Choosing moments to bound the energy of a hexagonal bipyramid in the extended Hubbard model

The eight sites have one orbital each, and the 18 bonds are 1–2–…–7, 1–6, 1–7, 1–8, 2–7, 2–8, 3–7, 3–8, 4–7, 4–8, 5–7, 5–8 and 6–8. The Hamiltonian is H = −t Σ hᵢⱼ + U Σ nᵢ↑nᵢ↓ + V Σ (nᵢ − 1)(nⱼ − 1), where hᵢⱼ = Σσ (c†ᵢσ cⱼσ + h.c.) hops along a bond. Here t = 1, U = 8 and V = 3 on the bonds, so energies are in units of t.

E₀ is the lowest energy of this finite lattice model with seven electrons. Which of 11 families of constraints raise a lower bound on it most cheaply?

Bounds are rounded outwards (lower ones down, upper ones up). Unless stated otherwise, gaps and percentages come from the printed numbers.

The one-electron levels are −4.606, −1 (twice), 0, 1 (twice), 2 and 2.606, so seven free electrons leave an open shell, with one in the orbital at 0, at a total of −13.21. With the interaction, the best determinant found gives E₀ ≤ −6.918, and a Lanczos vector of spin 1/2 over 3920 determinants gives E₀ ≤ −8.334. Their difference, 1.416, serves as the correlation energy.

A ground state chosen with total Sᶻ = ½ makes the matrix ⟨A†B⟩ positive semidefinite for A, B in any list of operators, and has ⟨A†(Σnᵢ − 7)⟩ = ⟨A†(Sᶻ − ½)⟩ = 0, so the least ⟨H⟩ under these conditions is a lower bound. The first list has 1, cᵢσ, nᵢ, nᵢ↑nᵢ↓, cᵢ↑cᵢ↓, the spins Sᵢ and their adjoints. Averaging over the 24 permutations of the sites that preserve H leaves 59 unknown moments, and the bound is −15.212. No state has the optimal moments found. They make site 1 empty, single and double with probabilities p₀ = 0.120, p₁ = 0.880 and p₂ = 0.000, for which Cauchy–Schwarz limits √(⟨h₁₂⟩² + ⟨h₁₆⟩² + ⟨h₁₇⟩² + ⟨h₁₈⟩²) to √(8p₁)(√p₀ + √p₂) = 0.92, yet they have √(1.092² + 1.092² + 0.555² + 0.555²) = 1.73.

At site 1 the equations of motion are
  [c₁↑, H] = −c₂↑ − c₆↑ − c₇↑ − c₈↑ + 8n₁↓c₁↑ + φc₁↑,
  [n₁↓c₁↑, H] = 8n₁↓c₁↑ + φn₁↓c₁↑ − (n₁↓c₂↑ − S⁻₁c₂↓ + c†₂↓c₁↑c₁↓) − (n₁↓c₆↑ − S⁻₁c₆↓ + c†₆↓c₁↑c₁↓) − (n₁↓c₇↑ − S⁻₁c₇↓ + c†₇↓c₁↑c₁↓) − (n₁↓c₈↑ − S⁻₁c₈↓ + c†₈↓c₁↑c₁↓),
where φ = 3(n₂ − 1) + 3(n₆ − 1) + 3(n₇ − 1) + 3(n₈ − 1) is the potential of the other sites.
They suggest some of these 11 candidates, each taken together with adjoints, spin-rotated images and i ↔ j:
- Hubbard operators: nᵢ↓cᵢ↑ on the 8 sites
- spin-flip hops: c†ᵢ↑cⱼ↓ on the 18 bonds
- singlet pairs: cᵢ↑cⱼ↓ − cᵢ↓cⱼ↑ on the 18 bonds
- spin-dressed electrons: Sᶻᵢcⱼ↑ + S⁻ᵢcⱼ↓ on the 18 bonds
- pair-dressed holes: c†ⱼ↓cᵢ↑cᵢ↓ on the 18 bonds
- spin-3/2 operators: S⁺ᵢcⱼ↓ on the 18 bonds
- spin twists: Sᵢ×Sⱼ on the 18 bonds
- distant spin dressings: Sᶻᵢcₖ↑ + S⁻ᵢcₖ↓ on the 10 pairs i, k two bonds apart
- distant charge dressings: nᵢcₖ↑ on the 10 pairs i, k two bonds apart
- two-site density matrices: ρ ⪰ 0 on the 18 bonds
- three-site density matrices: ρ ⪰ 0 on the 42 connected triples

Each round tries every candidate left. The table gives the share of the remaining gap that it closes, and in brackets the moments that it adds. Of those that close at least 2% and a third of the round's largest share, the best per added moment is kept. A row ends when its family is kept. We stop after six rounds. Figures for sets whose bounds aren't printed use unrounded values.

candidate | round 1 | round 2 | round 3 | round 4 | round 5 | round 6
Hubbard operators | 24% (22)
spin-flip hops | 0% (95) | <0.1% (89) | 0% (83) | 0% (77) | <0.1% (62) | 0.2% (43)
singlet pairs | 6% (23) | 0% (20) | 0% (20) | 0% (20) | 0% (20) | 3% (8)
spin-dressed electrons | <0.1% (121) | 3% (134) | 17% (198) | 21% (232)
pair-dressed holes | 10% (105) | 1% (125) | 5% (176) | 4% (226) | 13% (255)
spin-3/2 operators | 0.1% (192) | 0.2% (206) | 0.3% (266) | 0.3% (309) | 2% (205) | 3% (246)
spin twists | 0% (37) | 0% (37) | 0% (37) | 0% (37) | 0% (26) | 0% (26)
distant spin dressings | 0.2% (67) | 3% (72) | 18% (105)
distant charge dressings | 19% (62) | 69% (66)
two-site density matrices | 9% (10) | 0.5% (0) | 2% (0) | 1% (0) | 1% (0) | 0.3% (0)
three-site density matrices | 52% (502) | 46% (480) | 12% (464) | 9% (448) | 10% (342) | 12% (265)

round | added | moments | largest block | seconds for the kept set | E₀ ≥ | gap/correlation energy
1 | Hubbard operators | 81 | 8 | 0.09 | −13.562 | 369%
2 | distant charge dressings | 147 | 12 | 0.1 | −9.968 | 115%
3 | distant spin dressings | 252 | 18 | 0.3 | −9.680 | 95%
4 | spin-dressed electrons | 484 | 25 | 1.3 | −9.402 | 75%
5 | pair-dressed holes | 739 | 32 | 2.2 | −9.262 | 66%
6 | three-site density matrices | 1004 | 32 | 4.0 | −9.153 | 58%

The distant charge dressings work together with the Hubbard operators: they raise the bound by 1.314 in round 1, but by 3.594 in round 2. Once the distant charge dressings are in, the gain from three-site density matrices falls from 2.404 to 0.202. Leaving one family out of the final set multiplies its gap by 2.6 (Hubbard operators), 3.2 (distant charge dressings), 1.23 (distant spin dressings), 1.36 (spin-dressed electrons), 1.17 (pair-dressed holes) and 1.13 (three-site density matrices).

Here are some uncertified moments of the optima found, beside the symmetry-averaged trial state's. Spin correlations are left out where the energy needn't fix them yet.

moment | round 1 | round 2 | round 6 | trial state
⟨n₁⟩ | 0.797 | 0.809 | 0.801 | 0.868
⟨n₇⟩ | 1.109 | 1.074 | 1.097 | 0.896
⟨n₁↑n₁↓⟩ | 0.075 | 0.045 | 0.062 | 0.077
⟨n₇↑n₇↓⟩ | 0.286 | 0.144 | 0.246 | 0.079
⟨h₁₂⟩ | 0.944 | 0.810 | 0.769 | 0.851
⟨h₁₇⟩ | 0.566 | 0.485 | 0.485 | 0.500
⟨S₁·S₂⟩ | – | – | −0.181 | −0.209
⟨S₁·S₇⟩ | – | – | −0.035 | −0.042

The mean occupations per one-electron orbital, each rounded on its own, are:

level | round 1 | round 2 | round 6 | trial state
−4.606 | 1.992 | 1.939 | 1.924 | 1.889
−1.000 | 1.724 | 1.526 | 1.466 | 1.693
0.000 | 1.405 | 1.223 | 1.268 | 1.000
1.000 | 0.075 | 0.207 | 0.263 | 0.263
2.000 | 0.0003 | 0.138 | 0.123 | 0.087
2.606 | 0.004 | 0.235 | 0.226 | 0.111

With the multipliers checked in interval arithmetic, the families kept give −9.153 ≤ E₀ ≤ −8.334. For other values of V, here is the bracket with the first list and Hubbard operators, and the share of it that one more family closes.

V | 0 | 1 | 2 | 4 | 8
E₀ ≤ | −6.994 | −7.320 | −7.740 | −11.571 | −33.670
E₀ ≥ | −8.424 | −9.725 | −11.327 | −17.751 | −45.316
spin-flip hops | 0% | 0% | 0% | 1% | 2%
singlet pairs | 0% | 0% | 0% | 0% | 8%
spin-dressed electrons | 58% | 29% | 12% | 0.4% | 4%
pair-dressed holes | 1% | 1% | 0.4% | 0.3% | 3%
spin-3/2 operators | 1% | 0.4% | 0.1% | <0.1% | 2%
spin twists | 0% | 0% | 0% | 0% | 0%
distant spin dressings | 47% | 22% | 10% | 1% | 2%
distant charge dressings | 21% | 53% | 62% | 72% | 47%
two-site density matrices | 0.1% | 17% | 10% | 0% | 27%
three-site density matrices | 45% | 61% | 58% | 50% | 85%